The vorticity at which a superconducting ring nucleates in a non-uniform field

The linearized Ginzburg–Landau operator H = (−i∇ − A)² acts on the continuum ring 2/3 < r < 1, with ∂ψ/∂r = 0 at r = 2/3 and ∂ψ/∂r = 0 at r = 1. The field is B = 8 + 12r², in the hole too, plus a line of 0.25 flux quanta at the centre, so A_φ = 0.25/r + 4r + 3r³. Which angular factor e^(imφ) has the lowest level E, and what is E?

Bounds are rounded outwards (lower ones down, upper ones up). Gaps come from the printed numbers.

The enclosed flux is Φ = 0.25 + 4r² + 3r⁴ quanta, and sector m has the potential (m − Φ)²/r². Since 283/108 ≤ Φ ≤ 7.25, any m < 2 or m > 8 has a higher potential everywhere than the nearer of those two, and can't be lowest. Put r = 2/3 + (1/3)x and call the radial function f(x). For f > 0 obeying the boundary conditions, a sector's lowest level lies within the range of Hf/f (Barta). When its numerator and denominator are expanded in x^j(1 − x)^(n − j), with n the larger degree, Hf/f is a weighted mean of the ratios of their coefficients. Numerical solutions suggest separating the sectors at 2.85.

m = 4: Hf = [−(46656 + 46656x + 11664x²)f″ − (23328 + 11664x)f′ + (22201 − 95360x + 59488x² + 82624x³ + 40024x⁴ + 11776x⁵ + 2176x⁶ + 256x⁷ + 16x⁸)f]/(5184 + 5184x + 1296x²), with f′(1) = 0 and f′(0) = 0.
  f = 192 + 16x² − 84x³ + 69x⁴ − 16x⁵ + 4x⁶, f′ = 32x − 252x² + 276x³ − 80x⁴ + 24x⁵,
  Hf/f = (2769600 + 2966016x + 1792528x² − 8848628x³ + 16498909x⁴ − 9842064x⁵ − 1842620x⁶ + 1243360x⁷ + 726328x⁸ + 323968x⁹ + 100576x¹⁰ + 28608x¹¹ + 5712x¹² + 768x¹³ + 64x¹⁴)/(995328 + 995328x + 331776x² − 352512x³ − 57024x⁴ + 165888x⁵ + 27216x⁶ + 5184x⁸).
The ratios are 2769600/995328 ≈ 2.78, 41740416/14929920 ≈ 2.80, 292384336/103845888 ≈ 2.82, 1252145356/443563776 ≈ 2.82, 3658121025/1298949696 ≈ 2.82, 7728269286/2757504384 ≈ 2.80, 12213678841/4374975888 ≈ 2.79, 14706642768/5269732992 ≈ 2.79, 13570895994/4843380096 ≈ 2.80, 9538848612/3381626880 ≈ 2.82, 5012145522/1766792736 ≈ 2.84, 1902411252/670508928 ≈ 2.84, 492498549/174965184 ≈ 2.81, 78359238/28149120 ≈ 2.78, 5923125/2111184 ≈ 2.81, all below 2.85.

m = 2: Hf = [−(46656 + 46656x + 11664x²)f″ − (23328 + 11664x)f′ + (4489 + 42880x + 121696x² + 96448x³ + 41752x⁴ + 11776x⁵ + 2176x⁶ + 256x⁷ + 16x⁸)f]/(5184 + 5184x + 1296x²).
  f = 4 − 3x² + 2x³, f′ = −6x + 6x²,
  Hf/f = (297892 + 31552x − 86555x² + 56178x³ − 112320x⁴ + 1152x⁵ + 76344x⁶ + 49200x⁷ + 17088x⁸ + 3584x⁹ + 464x¹⁰ + 32x¹¹)/(20736 + 20736x − 10368x² − 5184x³ + 6480x⁴ + 2592x⁵).
The ratios are 297892/20736 ≈ 14.37, 3308364/248832 ≈ 13.30, 16613025/1337472 ≈ 12.42, 49849203/4256064 ≈ 11.71, 99311724/8922960 ≈ 11.13, 137769300/12966480 ≈ 10.63, 135541782/13360464 ≈ 10.14, 94473810/9793872 ≈ 9.65, 45882936/5027184 ≈ 9.13, 15032952/1730160 ≈ 8.69, 3120849/361584 ≈ 8.63, 334611/34992 ≈ 9.56, all above 2.85.

m = 3: Hf = [−(46656 + 46656x + 11664x²)f″ − (23328 + 11664x)f′ + (1681 − 26240x + 90592x² + 89536x³ + 40888x⁴ + 11776x⁵ + 2176x⁶ + 256x⁷ + 16x⁸)f]/(5184 + 5184x + 1296x²).
  f = 5 − 3x² + 2x³, f′ = −6x + 6x²,
  Hf/f = (288341 − 271168x − 111955x² + 319810x³ − 119816x⁴ − 28544x⁵ + 67288x⁶ + 47728x⁷ + 17104x⁸ + 3584x⁹ + 464x¹⁰ + 32x¹¹)/(25920 + 25920x − 9072x² − 5184x³ + 6480x⁴ + 2592x⁵).
The ratios are 288341/25920 ≈ 11.12, 2900583/311040 ≈ 9.33, 13035120/1675728 ≈ 7.78, 34685920/5356368 ≈ 6.48, 61020654/11302416 ≈ 5.40, 74951466/16558992 ≈ 4.53, 66062124/17225136 ≈ 3.84, 42250068/12756528 ≈ 3.31, 19657701/6613488 ≈ 2.97, 6650343/2295216 ≈ 2.90, 1587276/482112 ≈ 3.29, 212868/46656 ≈ 4.56, all above 2.85.

m = 5: Hf = [−(46656 + 46656x + 11664x²)f″ − (23328 + 11664x)f′ + (66049 − 164480x + 28384x² + 75712x³ + 39160x⁴ + 11776x⁵ + 2176x⁶ + 256x⁷ + 16x⁸)f]/(5184 + 5184x + 1296x²).
  f = 77 + 42x² − 69x³ + 42x⁴ − 17x⁵ + 9x⁶ − 2x⁷, f′ = 84x − 207x² + 168x³ − 85x⁴ + 54x⁵ − 14x⁶,
  Hf/f = (1166669 + 771968x + 3629930x² − 9963061x³ + 15741218x⁴ − 10883361x⁵ + 1637433x⁶ + 40294x⁷ + 222112x⁸ + 314120x⁹ + 75224x¹⁰ + 320x¹¹ − 7648x¹² − 2320x¹³ − 368x¹⁴ − 32x¹⁵)/(399168 + 399168x + 317520x² − 139968x³ − 85536x⁴ + 40176x⁵ + 12960x⁶ + 14256x⁷ + 1296x⁸ − 2592x⁹).
The ratios are 1166669/399168 ≈ 2.923, 18272003/6386688 ≈ 2.861, 136937727/47818512 ≈ 2.864, 638309512/221933520 ≈ 2.876, 2052818563/713162880 ≈ 2.878, 4819114966/1678940784 ≈ 2.870, 8546755624/2988914256 ≈ 2.859, 11688066550/4094537040 ≈ 2.855, 12443215431/4349776464 ≈ 2.861, 10307968179/3582484848 ≈ 2.877, 6574995603/2268679104 ≈ 2.898, 3160023336/1085021568 ≈ 2.912, 1104017985/379524528 ≈ 2.909, 264518460/91723104 ≈ 2.884, 39107934/13709088 ≈ 2.853, 2742498/956448 ≈ 2.867, all above 2.85.

m = 6: Hf = [−(46656 + 46656x + 11664x²)f″ − (23328 + 11664x)f′ + (133225 − 233600x − 2720x² + 68800x³ + 38296x⁴ + 11776x⁵ + 2176x⁶ + 256x⁷ + 16x⁸)f]/(5184 + 5184x + 1296x²).
  f = 4 + 5x² − 6x³ + 2x⁴, f′ = 10x − 18x² + 8x³,
  Hf/f = (66340 + 45376x + 1401741x² − 2368662x³ + 1434386x⁴ − 59776x⁵ − 218056x⁶ − 32272x⁷ + 16880x⁸ + 11776x⁹ + 2896x¹⁰ + 416x¹¹ + 32x¹²)/(20736 + 20736x + 31104x² − 5184x³ − 14256x⁴ + 2592x⁵ + 2592x⁶).
The ratios are 66340/20736 ≈ 3.20, 841456/269568 ≈ 3.12, 6279317/1627776 ≈ 3.86, 28739228/6008256 ≈ 4.78, 83520113/15024528 ≈ 5.56, 161867760/26700192 ≈ 6.06, 217186194/34458048 ≈ 6.30, 206022024/32459616 ≈ 6.35, 138626118/22117536 ≈ 6.27, 64952064/10624608 ≈ 6.11, 20134089/3416256 ≈ 5.89, 3690684/660960 ≈ 5.58, 301077/58320 ≈ 5.16, all above 2.85.

m = 7: Hf = [−(46656 + 46656x + 11664x²)f″ − (23328 + 11664x)f′ + (223729 − 302720x − 33824x² + 61888x³ + 37432x⁴ + 11776x⁵ + 2176x⁶ + 256x⁷ + 16x⁸)f]/(5184 + 5184x + 1296x²).
  f = 2 + 3x² − 2x³, f′ = 6x − 6x²,
  Hf/f = (167522 − 465472x + 1163411x² − 1021890x³ + 578832x⁴ + 276864x⁵ − 7128x⁶ − 39024x⁷ − 16992x⁸ − 3584x⁹ − 464x¹⁰ − 32x¹¹)/(10368 + 10368x + 18144x² + 5184x³ − 6480x⁴ − 2592x⁵).
The ratios are 167522/10368 ≈ 16.16, 1377270/124416 ≈ 11.07, 5722401/692064 ≈ 8.27, 16143699/2345760 ≈ 6.88, 33712128/5353776 ≈ 6.30, 53088336/8588592 ≈ 6.18, 63269694/9827568 ≈ 6.44, 56928042/7982064 ≈ 7.13, 37837206/4490640 ≈ 8.43, 17485794/1660176 ≈ 10.53, 4946265/361584 ≈ 13.68, 632043/34992 ≈ 18.06, all above 2.85.

m = 8: Hf = [−(46656 + 46656x + 11664x²)f″ − (23328 + 11664x)f′ + (337561 − 371840x − 64928x² + 54976x³ + 36568x⁴ + 11776x⁵ + 2176x⁶ + 256x⁷ + 16x⁸)f]/(5184 + 5184x + 1296x²).
  f = 1 + 3x² − 2x³, f′ = 6x − 6x²,
  Hf/f = (57625 − 231872x + 1507627x² − 1525714x³ + 585464x⁴ + 306560x⁵ + 1928x⁶ − 37552x⁷ − 17008x⁸ − 3584x⁹ − 464x¹⁰ − 32x¹¹)/(5184 + 5184x + 16848x² + 5184x³ − 6480x⁴ − 2592x⁵).
The ratios are 57625/5184 ≈ 11.12, 402003/62208 ≈ 6.46, 2358282/353808 ≈ 6.67, 11116814/1245456 ≈ 8.93, 33845934/2974320 ≈ 11.38, 66255114/4996080 ≈ 13.26, 86848056/5962896 ≈ 14.56, 78545880/5019408 ≈ 15.65, 49358673/2904336 ≈ 16.99, 20922219/1095120 ≈ 19.10, 5416470/241056 ≈ 22.47, 642978/23328 ≈ 27.56, all above 2.85.

So the ground state has m = 4. Polynomials fitted to flatten Hf/f about the numerical energies, checked exactly, for it and for m = 5, which lies about 0.0697 higher:
degree | E ≥ | E ≤ | m = 5 level ≥ | ≤ | E's gap/splitting | seconds
3 | 0.6 | 7.5 | 0.0 | 8.9 | 99 | 0.01
4 | 2.66 | 2.97 | 2.69 | 3.11 | 4.4 | 0.02
6 | 2.800 | 2.817 | 2.853 | 2.904 | 0.24 | 0.02
8 | 2.80824 | 2.80848 | 2.8774 | 2.8787 | 0.0034 | 0.03
11 | 2.8083606 | 2.8083637 | 2.8780749 | 2.8780828 | 4.4e-5 | 0.05
15 | 2.80836214852 | 2.80836214939 | 2.8780788367 | 2.8780788401 | 1.2e-8 | 0.08

The candidate sectors' lowest levels are about 10.835 (m = 2), 5.414 (m = 3), 2.8084 (m = 4), 2.8781 (m = 5), 5.467 (m = 6), 10.416 (m = 7) and 17.576 (m = 8). The commutator bound H ≥ B would claim 40/3, which is false here: it omits a boundary term.

The lowest sector as B is scaled, with the flux line fixed:
factor | m | lower | upper
0.3 | 2 | 0.5633 | 0.5634
0.55 | 3 | 1.0204 | 1.0205
0.85 | 4 | 1.8563 | 1.8564
1 | 4 | 2.8083 | 2.8084
1.1 | 5 | 3.0570 | 3.0571